Is the CCSD density matrix that of any state? 1H-1,2,3-triazole (C₂H₃N₃) with C1–H1 at 1.8 Å, (6e, 6o)

The model geometry is planar Cs, with these bond lengths in Å: C1–C2 1.37; C1–N3 1.35; C2–N1 1.35; N1–N2 1.33; N2–N3 1.27; C1–H1 1.07; C2–H2 1.07; N1–H3 1.01. Angles: N1–C2–C1 104°, N3–C1–C2 108°, H2–C2–C1 133°, H1–C1–C2 130°, H3–N1–C2 129°. From there C1–H1 is set to 1.8 Å, the pieces moving rigidly. H is the Coulomb Hamiltonian of 6 electrons in the 6 natural orbitals of a ¹A′ CASSCF/6-31G solution, with 15 inner orbitals (14 a′, 1 a″) kept full. This finite model is defined by its integrals in double precision, and its lower bounds say nothing about the continuum.

Orbitals (Cs labels; main atomic weights):
1 (a″): π(C1–C2, C1–N3); C1 2p 46%, N3 2p 36%
2 (a″): π(C1–C2, N2–N3); N2 2p 44%, C2 2p 28%
3 (a′): σ(C1–H1); H1 1s 47%, C1 2p 37%
4 (a′): σ*(C1–H1); H1 1s 53%, C1 2p 30%
5 (a″): π*(C–N, N–N); N2 2p 39%, N3 2p 24%, C2 2p 18%
6 (a″): π*(C1–C2, C1–N3); C1 2p 46%, C2 2p 28%

The determinant Φ with occupations |222000⟩ lies at −240.4938 hartree. E is H's lowest singlet eigenvalue, in millihartree (mEh) from there, and −E will be called the correlation energy. Which positivity conditions do the CCSD moments break, and does that take the CCSD energy below E?

Energy bounds are rounded outwards (lower ones down, upper ones up), and the Hartree–Fock, MP2, CCSD and CCSD(T) energies towards E. The bounds' gaps, and the percentages that follow, come from the printed numbers.

⟨H⟩ is linear in the one- and two-electron density matrices (the moments), so its minimum under conditions that every state obeys is a lower bound, here certified in interval arithmetic. The minimizing moments are called the optimum. With annihilators a, occupations n = a†a and their total N, ⟨B†B⟩ ≥ 0 for any linear combination B of monomials aa (D), a†a† (Q) or a†a (G). For aaa (T1) or a†aa (T2), the three-electron terms cancel in ⟨B†B + BB†⟩ ≥ 0. The moments are spin-invariant, and obey the sum rules ⟨X(N − 6)⟩ = ⟨XS_z⟩ = 0 for X = 1 or a†a.

Full CI (95 ¹A′ functions) gives a state Ψ with the leading weights |222000⟩ 0.853, |220200⟩ 0.060, |202020⟩ 0.029, |112011⟩ 0.022, |022002⟩ 0.013, |121101⟩ 0.0055. Ψ proves E ≤ −111.712 and is numerically exact, so a lower bound's gap to that is its own slack. MP2, CCSD (iterated from the CISD amplitudes) and CCSD(T) are floating-point values for the same H, on the restricted Hartree–Fock solution that Φ relaxes to. Its HOMO–LUMO gap is 0.53 hartree. In mEh from Φ, it lies at −0.269, MP2 at −64.104, CCSD at −111.523 and CCSD(T) at −111.733.

The CCSD moments are symmetrized matrix elements between its left (Λ) and right states. They obey the sum rules and give its energy, but since the two states differ, squares need not be positive. Like the optima, they are uncertified. In this selection, n with no arrow counts both spins, and S is an orbital's spin.
rounded mean of | Ψ | CCSD | DQG+T1+T2 | DQG
n₁ | 1.932 | 1.932 | 1.931 | 1.920
n₂ | 1.900 | 1.899 | 1.900 | 1.893
n₃ | 1.860 | 1.859 | 1.859 | 1.854
n₄ | 0.140 | 0.141 | 0.141 | 0.148
n₅ | 0.096 | 0.097 | 0.096 | 0.105
n₆ | 0.072 | 0.072 | 0.073 | 0.080
a†₄↑a†₄↓a₃↓a₃↑ | −0.247 | −0.247 | −0.247 | −0.252
a†₅↑a†₅↓a₂↓a₂↑ | −0.173 | −0.175 | −0.173 | −0.179
a†₆↑a†₆↓a₁↓a₁↑ | −0.118 | −0.120 | −0.118 | −0.126
S₁·S₂ | −0.014 | −0.015 | −0.015 | −0.010
S₂·S₆ | −0.012 | −0.013 | −0.012 | −0.014

An eigenvalue is the least value of a condition's mean square over B with coefficients of norm 1. For the CCSD moments:
condition | eigenvalue | its operator B
D | −0.00054 | 0.71 a₆↓a₆↑ − 0.37 a₆↓a₅↑ + 0.37 a₆↑a₅↓ − 0.36 a₄↓a₄↑ − 0.25 a₅↓a₅↑ + …
Q | −0.00053 | 0.60 a†₁↑a†₁↓ + 0.47 a†₁↑a†₂↓ − 0.47 a†₁↓a†₂↑ − 0.36 a†₃↑a†₃↓ − 0.22 a†₂↑a†₂↓ + …
G | −0.00074 | 0.53 a†₁↑a₆↑ + 0.53 a†₁↓a₆↓ + 0.41 a†₃↑a₄↑ + 0.41 a†₃↓a₄↓ + 0.16 a†₂↑a₆↑ + …
T1 | −0.00001 | 0.75 a₆↓a₆↑a₁↑ + 0.49 a₅↓a₅↑a₂↑ − 0.18 a₆↓a₅↑a₂↑ − 0.18 a₅↓a₅↑a₁↑ + 0.18 a₆↑a₅↑a₂↓ + …
T2 | −0.0011 | 0.54 n₄↑a₃↑ + 0.54 n₄↓a₃↑ − 0.37 a†₃↓a₄↓a₄↑ − 0.35 n₃↓a₃↑ + 0.15 n₆↓a₃↑ + …

CCSD violates D, for example on orbitals 1 [π(C1–C2, C1–N3)], 2 [π(C1–C2, N2–N3)], 5 [π*(C–N, N–N)] and 6 [π*(C1–C2, C1–N3)]. Take B₁ = a₂↑a₁↑ and B₂ = a₆↑a₅↑.
rounded mean of | Ψ | CCSD
B₁†B₁ = n₁↑n₂↑ | 0.91986 | 0.91795
B₂†B₂ = n₅↑n₆↑ | 0.00356 | 0.00219
B₁†B₂ = a†₁↑a†₂↑a₆↑a₅↑ | 0.04520 | 0.04578
In the last column the cross term's size exceeds the Cauchy–Schwarz limit √(0.91795×0.00219) = 0.04484. For B = B₁ − 18B₂, ⟨B†B⟩ = 0.91795 + 324×0.00219 − 36×0.04578 = −0.02057, against 0.44610 in Ψ.

CCSD violates G, for example on orbitals 1 [π(C1–C2, C1–N3)], 3 [σ(C1–H1)], 4 [σ*(C1–H1)] and 6 [π*(C1–C2, C1–N3)]. Take B₁ = a†₆↓a₃↓, B₂ = a†₃↑a₆↑ and B₃ = a†₁↑a₄↑.
rounded mean of | Ψ | CCSD
B₁†B₁ = n₃↓(1−n₆↓) = n₃↓ − n₃↓n₆↓ | 0.89827 | 0.89586
B₂†B₂ = (1−n₃↑)n₆↑ = n₆↑ − n₃↑n₆↑ | 0.00438 | 0.00194
B₃†B₃ = (1−n₁↑)n₄↑ = n₄↑ − n₁↑n₄↑ | 0.00391 | 0.00156
B₁†B₂ = a†₃↓a₆↓a†₃↑a₆↑ = a†₃↑a†₃↓a₆↓a₆↑ | −0.01016 | −0.00967
B₁†B₃ = a†₃↓a₆↓a†₁↑a₄↑ = a†₁↑a†₃↓a₆↓a₄↑ | 0.03607 | 0.03709
B₂†B₃ = a†₆↑a₃↑a†₁↑a₄↑ = −a†₁↑a†₆↑a₄↑a₃↑ | −0.00078 | −0.00079
For B = B₁ − 5B₂ − 23B₃, the last column gives ⟨B†B⟩ = 0.89586 + 25×0.00194 + 529×0.00156 + 10×0.00967 − 46×0.03709 − 230×0.00079 = −0.02154, against 1.33914 in Ψ.

The lower bounds L are:
conditions | L | gap over −E | seconds
DQ | −299.156 | 168% | 0.02
DQG | −120.608 | 8.0% | 0.04
DQG+T1 | −113.810 | 1.9% | 0.08
DQG+T1+T2 | −111.999 | 0.26% | 0.4
Each comes with an identity ⟨H⟩ − L = a sum of squares, which holds for any moments that obey the sum rules. Split by condition, the certificates found give, in mEh:
certificate | moments | D | Q | G | T1 | T2 | rounding | ⟨H⟩ − L
DQ | Ψ | 103.800 | 83.644 | – | – | – | 0.000 | 187.444
DQ | CCSD | 103.857 | 83.777 | – | – | – | −0.001 | 187.633
DQG | Ψ | 1.757 | 1.666 | 5.472 | – | – | 0.001 | 8.896
DQG | CCSD | 1.575 | 1.606 | 5.904 | – | – | 0.000 | 9.085
DQG+T1 | Ψ | 0.161 | 0.143 | 0.885 | 0.909 | – | 0.000 | 2.098
DQG+T1 | CCSD | −0.011 | −0.002 | 1.228 | 1.073 | – | −0.001 | 2.287
DQG+T1+T2 | Ψ | 0.015 | 0.011 | 0.120 | 0.012 | 0.127 | 0.002 | 0.287
DQG+T1+T2 | CCSD | −0.017 | −0.014 | 0.285 | 0.018 | 0.204 | 0.000 | 0.476

CCSD is at least 0.189 mEh above E (about 0.17% of −E), although no state has its moments. CCSD(T) lies within the last pair of printed bounds, which do not say on which side of E it is. MP2 is at least 47.608 mEh above E (about 43% of −E).